16 spin-polarized fermions on Haldane's sphere at 2l = 20 with Gaussian repulsion

N = 16 spin-polarized fermions share the 21 orbitals of one Landau level on a sphere, a finite shell with l = 10. That is the value 2l = (5/4) N of the conjugate Laughlin ν = 4/5 state. With n_m the number of pairs of angular momentum 2l − m (m odd), and Haldane's pseudopotentials V_m as coefficients,
H = 0.485 n₁ + 0.244 n₃ + 0.128 n₅ + 0.071 n₇ + 0.041 n₉ + 0.026 n₁₁ + 0.017 n₁₃ + 0.013 n₁₅ + 0.01 n₁₇ + 0.009 n₁₉.
These are the rounded values for exp(−r²/8) in the n = 0 Landau level, with r the chord in magnetic lengths ℓ and radius √10. There is no neutralizing background. Bound the ground-state energy E.

Bounds are rounded outwards (lower ones down, upper ones up), and the certificate's constant down. Gaps come from the printed numbers, and the shares of the excess are rounded to sum to 100%.

The 10 numbers n_m ≥ 0 sum to 120. Spread evenly over the pair states they give 20.155, the mean energy of all 20,349 states. The occupations 011111111000111111110 of the L_z orbitals give E ≤ 19.501. An unrestricted determinant (90 ms) gives E ≤ 19.373. The best vector in 649 occupation states (0.1 s) gives E ≤ 19.243. Gaps to the best upper bound are given as shares of the 0.912 gained below that mean.

Minimizing ⟨H⟩ over mean n_m, under conditions that every state obeys, bounds E from below. The rank-k density multipole has the square G_k = 16 + 2 Σ R_k(m) n_m ≥ 0, where the 6j symbol in R_k(m) = 21(−1)^m{10 10 20−m; 10 10 k} makes it a polynomial in x = (20 − m)(21 − m)/220 − 1: R₁ = x, R₂ = (660 x² + 3 x − 220)/437. The five holes form h_m = n_m − (11/21) w_m ≥ 0 pairs in a channel of w_m states, so n₁ ≥ 143/7, n₃ ≥ 55/3, n₅ ≥ 341/21 and so on.
With G₁ alone, the minimum 11.271 has n₅ ≈ 48.28 and n₇ ≈ 71.72, where R₁ ≈ 0.091, −0.173 and G₁ = 0. Dually, with rounded multipliers, every V_m ≥ 0.1083 + 0.2162 R₁, and Σ R_k n_m ≥ −8, so E ≥ 120·0.1083 − 8·0.2162 ≥ 11.266.
With G₁ and G₂ alone, the minimum 16.629 has n₃ ≈ 40.36, n₅ ≈ 50.97 and n₁₉ ≈ 28.67, where R₂ ≈ −0.270, −0.490, 0.973 and G₁ = G₂ = 0. Dually, again with rounded multipliers, every V_m ≥ 0.1666 + 0.2893 R₁ + 0.1326 R₂, so E ≥ 120·0.1666 − 8·0.4219 ≥ 16.616.
With G₁, …, G₃ alone, the minimum 18.631 has n₁ ≈ 7.44, n₃ ≈ 55.98, n₁₁ ≈ 44.50 and n₁₃ ≈ 12.08, where R₃ ≈ −0.113, −0.449, 0.379, 0.092 and G₁ = G₂ = G₃ = 0.
With G₁, …, G₄ alone, the minimum 18.897 has n₁ ≈ 13.53, n₃ ≈ 41.57, n₉ ≈ 48.85, n₁₃ ≈ 5.50 and n₁₉ ≈ 10.54, where R₄ ≈ −0.383, −0.134, −0.098, −0.372, 0.909 and G₁ = G₂ = G₃ = G₄ = 0.
Each row gives the bound, and the multipole that its minimum violates most, both from unrounded n_m.
conditions | E ≥ | gap | worst multipole | time
G_k, k ≤ 1 | 11.271 | 874% | G₂ = −97 | <1 ms
G_k, k ≤ 2 | 16.629 | 287% | G₃ = −90 | <1 ms
G_k, k ≤ 3 | 18.631 | 67% | G₄ = −50 | <1 ms
G_k, k ≤ 4 | 18.897 | 38% | G₁₁ = −29 | <1 ms
G_k, k ≤ 5 | 18.913 | 36% | G₁₂ = −28 | 1 ms
G_k, k ≤ 6 | 18.913 | 36% | G₁₂ = −28 | 1 ms
G_k, k ≤ 8 | 18.918 | 36% | G₉ = −22 | 1 ms
G_k, k ≤ 10 | 18.930 | 34% | G₁₂ = −28 | 2 ms
G_k, k ≤ 12 | 18.945 | 33% | G₁₈ = −2.0 | 3 ms
G_k, k ≤ 16 | 18.945 | 33% | G₁₈ = −2.0 | 4 ms
G_k, k ≤ 20 | 18.946 | 33% | all ≥ 0 | 4 ms
all G_k, holes | 19.192 | 5.6% | all ≥ 0 | 6 ms
Onsager's choice, subtracting the potential's own multipole expansion, gives 18.873 (gap 41%).

A rounded certificate for the full linear program subtracts
0.10955 G₁ + 0.04172 G₂ + 0.0019 G₅ + 0.15418 h₁ + 0.03171 h₃ + 0.00363 h₉ + 0.00519 h₁₁ + 0.00293 h₁₃ + 0.00154 h₁₅
from H, leaving the constant 1.407587 and pair energies ≥ 0.148196. So E ≥ 120·0.148196 + 1.407587 ≥ 19.191. The best trial state's excess of 0.052 over that sits, by unrounded values, in G₂ (58%), G₅ (18%), h₉ (9%), h₁₁ (8%) and h₁₃ (3%), with the other 4% in smaller terms. The unrounded certificate, which isn't printed, proves the stronger 19.192.

For cubic O, O†O + OO† has no three-body part, so it constrains the n_m too. Its positivity for O = a†a†a† (T1: 25 blocks up to 4×4, 30 ms) leaves the bound as it is. Adding O = a†a†a (T2: 29 blocks up to 10×10, 90 ms) gives 19.224 (gap 2.1%). In all, 19.224 ≤ E ≤ 19.243, with the lower bound from the run with T2, whose own certificate isn't printed.

The mean n_m at each optimum, and the structure factor from all the unrounded n_m (uncertified):
m | x | spread evenly | linear program | + T1, T2 | best trial
1 | 0.73 | 22.29 | 20.43 | 20.43 | 20.43
3 | 0.39 | 20.00 | 18.33 | 18.33 | 18.35
5 | 0.09 | 17.71 | 18.02 | 19.67 | 20.24
7 | −0.17 | 15.43 | 20.83 | 17.31 | 16.37
9 | −0.40 | 13.14 | 12.05 | 13.35 | 13.25
11 | −0.59 | 10.86 | 9.95 | 10.38 | 10.69
13 | −0.75 | 8.57 | 7.86 | 8.21 | 8.40
15 | −0.86 | 6.29 | 5.76 | 6.21 | 6.28
17 | −0.95 | 4.00 | 4.09 | 4.22 | 4.15
19 | −0.99 | 1.71 | 2.69 | 1.89 | 1.82
G_k/16 for k = 1, …, 12, linear program: 0, 0, 0.31, 0.78, 0, 0.22, 0.38, 0.53, 0.11, 0.26, 0.42, 0.46.
+ T1, T2: 0.00, 0.02, 0.34, 0.59, 0.23, 0.20, 0.29, 0.36, 0.36, 0.34, 0.30, 0.24.
Best trial: 0.00, 0.04, 0.32, 0.55, 0.31, 0.20, 0.24, 0.36, 0.41, 0.36, 0.27, 0.20.

Adding ⟨H⟩ ≤ 19.243 and extremizing each quantity proves that every ground state has 20.42 ≤ ⟨n₁⟩ ≤ 20.55, 18.33 ≤ ⟨n₃⟩ ≤ 18.86, 6.31 ≤ ⟨G₄⟩ ≤ 11.98 and G₁ ≤ 0.180. As L(L + 1) = 110 G₁, its angular momentum is L ≤ 3, out of a possible 40.